Bounds from closed walks for the mass-imbalanced Hubbard model on the strained honeycomb lattice at n = 1

Spin-½ electrons move on an infinite two-dimensional lattice with sites A and B in each cell. Each cell's bonds, with the far end's cell offset in brackets, are of two types:
  α (zigzag chains): B–A(1,0), B–A(0,1), with t↑ = 1, t↓ = 0.8
  β (between chains): A–B, with t↑ = 0.7, t↓ = 0.56
Each site has three bonds.

  H = Σ_bonds [−t↑ T↑_ij − t↓ T↓_ij] + Σ_sites U d_i,

with T↑_ij = c†_i↑ c_j↑ + h.c., T↓_ij = c†_i↓ c_j↓ + h.c., n_i = n_i↑ + n_i↓ and d_i = n_i↑ n_i↓. Here U = 4. There is n = 1 electron per site, with any magnetization, and e is the ground-state energy per site. What do closed walks prove about e and ⟨d⟩?

Bounds are rounded outwards (lower ones down, upper ones up). Gaps come from the printed bounds, as does the percentage after “at least”, which is rounded down.

The Langer–Mattis bound. The lattice is bipartite, with A on one side and B on the other, so averaging over particle–hole conjugation makes every ⟨n_iσ⟩ = ½. Then b_iσ = (2n_i,−σ − 1)c_iσ has {b, b†} = 1 and ⟨{c, b†}⟩ = 0, so c and b obey Pauli's principle as two orbitals would. Since d = (c†b + b†c)/4 + n_σ/2, H is quadratic in them apart from U/4 per site, and a level ε of the spin-up hopping matrix gives the block [[ε, 5/9], [5/9, 0]] for spin up and 0.8 times that for spin down, with U shared in the ratio of the hoppings. Filling the negative levels gives
  e ≥ 1 − avg √(0.81ε² + 1),
where avg is the mean over that matrix's spectrum. The Fermi sea of the mean hopping in a staggered magnetic field ±Δ has ⟨d_i⟩ = ¼ − m_i², m_i being its staggered shift of ⟨n_i↑⟩. With |U|m² ≥ 2Δm − Δ²/|U|,
  e ≤ 1 + Δ²/4 − avg √(0.81ε² + Δ²).

At wave vector k the levels solve ε² − 2.49 − 1.4 cos k₁ − 1.4 cos k₂ − 2 cos(k₁ − k₂) = 0. Let w count the walks of j steps to each site, weighted by the product of their t. Then Σw², averaged over the start, is M_2j = avg ε^2j.
  From A (and likewise B), by j:
    1: 1 on B(−1,0), B(0,−1); 0.7 on B. Σw² = 2.49.
    2: 2.49 on A; 1 on A(−1,1), A(1,−1); 0.7 on A(−1,0), A(0,−1), A(0,1), A(1,0). Σw² = 10.1601.
    3: 3.98 on B(−1,0), B(0,−1); 3.143 on B; 1.4 on B(−1,−1), B(−1,1), B(1,−1); 1 on B(−2,1), B(1,−2); 0.7 on B(−2,0), B(0,−2); 0.49 on B(0,1), B(1,0). Σw² = 50.899449.
    4: 10.1601 on A; 5.96 on A(−1,1), A(1,−1); 4.886 on A(−1,0), A(0,−1), A(0,1), A(1,0); 1.4 on A(−2,1), A(−1,2), A(1,−2), A(2,−1); 1 on A(−2,2), A(2,−2); 0.98 on A(−1,−1), A(1,1); 0.49 on A(−2,0), A(0,−2), A(0,2), A(2,0). Σw² ≈ 282.48.
Carried on to j = 6, this gives M_2 = 2.49, M_4 = 10.1601, M_6 = 50.899449, M_8 ≈ 282.48, M_10 ≈ 1663.2 and M_12 ≈ 10172. Numbers marked ≈ are rounded from exact fractions, which the later steps use.

In x = ε², the square root has negative even derivatives and positive odd ones. So Gauss's quadrature overestimates its mean, and Radau's, with an extra node at x = 0, underestimates it.
  One Gauss node, at M_2: e ≥ 1 − √(0.81 × 2.49 + 1) ≥ −0.7370.
  One Radau node, at M_4/M_2 ≈ 4.0804 with weight M_2²/M_4 ≈ 0.61024, and Δ = 1.6: 1 + 0.64 − (0.38976) × 1.6 − (0.61024)√(0.81 × 4.0804 + 2.56) gives e ≤ −0.4614.
More nodes are zeros of the orthogonal polynomials P_(j+1) = εP_j − a_j P_(j−1), with a_j = 2.49, 132/83, 653111/273900, ≈1.4563, ≈2.2012, ≈1.5489. An equation with ≈ has rounded coefficients, and the nodes solve the exact one. Each sum is of weight × square root, and its bound is certified from unrounded values.
  Gauss, to M_6: x² − 6.4648x + 5.9374 ≈ 0 at 1.10847 and 5.35638; 0.67477 × 1.37763 + 0.32523 × 2.31056 ≈ 1.68105, so e ≥ −0.6811.
  Radau, to M_8, Δ = 1.5: x² − 7.9211x + 11.88 ≈ 0 at 2.00953 and 5.91161; 0.19496 × 1.50000 + 0.58151 × 1.96919 + 0.22353 × 2.65300 ≈ 2.03057, so e ≤ −0.4680.
  Gauss, to M_10: x³ − 10.122x² + 26.11x − 13.069 ≈ 0 at 0.65705, 3.14923 and 6.31602; 0.45963 × 1.23782 + 0.38682 × 1.88438 + 0.15355 × 2.47305 ≈ 1.67759, so e ≥ −0.6776.
  Radau, to M_12, Δ = 1.5: x³ − 11.671x² + 38.379x − 31.47 ≈ 0 at 1.23423, 3.90114 and 6.53584; 0.11399 × 1.50000 + 0.47831 × 1.80270 + 0.29036 × 2.32592 + 0.11734 × 2.74664 ≈ 2.03088, so e ≤ −0.4683.
Walks of 16 steps give −0.6773 ≤ e ≤ −0.4683, and of 24 or 32 steps give −0.6772 ≤ e ≤ −0.4683, in <0.1 s. By Radau's rule the lower formula is at most −0.6771.

Anderson's bound instead spreads one cell of H − μN over equivalent terms of an operator h on the sites B01 B10 A11 B11 A12 A21, numbered from 1, and takes its lowest level over all particle numbers. Sites are named by position, so B10 is site B of cell (1,0). The best weights, at μ = 1.87, round to
  h = −1.6(T↓_13 + T↓_23 + T↓_45 + T↓_46)/4 − 0.56 T↓_34 − 2(T↑_13 + T↑_23 + T↑_45 + T↑_46)/4 − 0.7 T↑_34 + 0.78(d_1 + d_2 + d_5 + d_6)/4 + 7.22(d_3 + d_4)/2 − 0.22(n_1 + n_2 + n_5 + n_6)/4 − 3.52(n_3 + n_4)/2.
With 0, 1, 2, … electrons the lowest levels are about 0.00, −2.65, −4.35, −4.80, −5.122, −5.134, −5.149, −5.05, −4.95, −4.54, −4.01, −2.22, 0.52. The proved minimum gives e ≥ [−5.1488 + 1.87 × 2]/2 = −0.7044.
Below, U varies, and the best bounds' gap is relative to |upper bound|.
U | Langer–Mattis | cluster | upper bound | gap
1 | −1.0731 | −1.1896 | −1.0390 | 3.3%
2 | −0.9068 | −0.9967 | −0.7915 | 15%
4 | −0.6772 | −0.7044 | −0.4683 | 45%
8 | −0.4322 | −0.3891 | −0.2469 | 58%
16 | −0.2406 | −0.1885 | −0.1253 | 50%
The cluster is better at U = 8 and 16. At large U the two formulas tend to −4.0338/|U| and −2.0169/|U|.

At U = 4, a matrix-product state of bond dimension 120 on independent strips improves the upper bound to −0.5222, so at least 25% of the gap between the two 32-step bounds lies on the upper side. Thus −0.6772 ≤ e ≤ −0.5222. The lower bound comes from walks of 32 steps, by a separate certificate that is not shown. Since e is concave in U with slope ⟨d⟩, the chord to U = 8 gives ⟨d⟩ ≥ (−0.3891 + 0.5222)/4 ≥ 0.033, and that to U = 1 gives ⟨d⟩ ≤ (−0.5222 + 1.0731)/3 ≤ 0.184. Uncertified, the lower formula's slope is 0.090, and the best trial state has 0.098.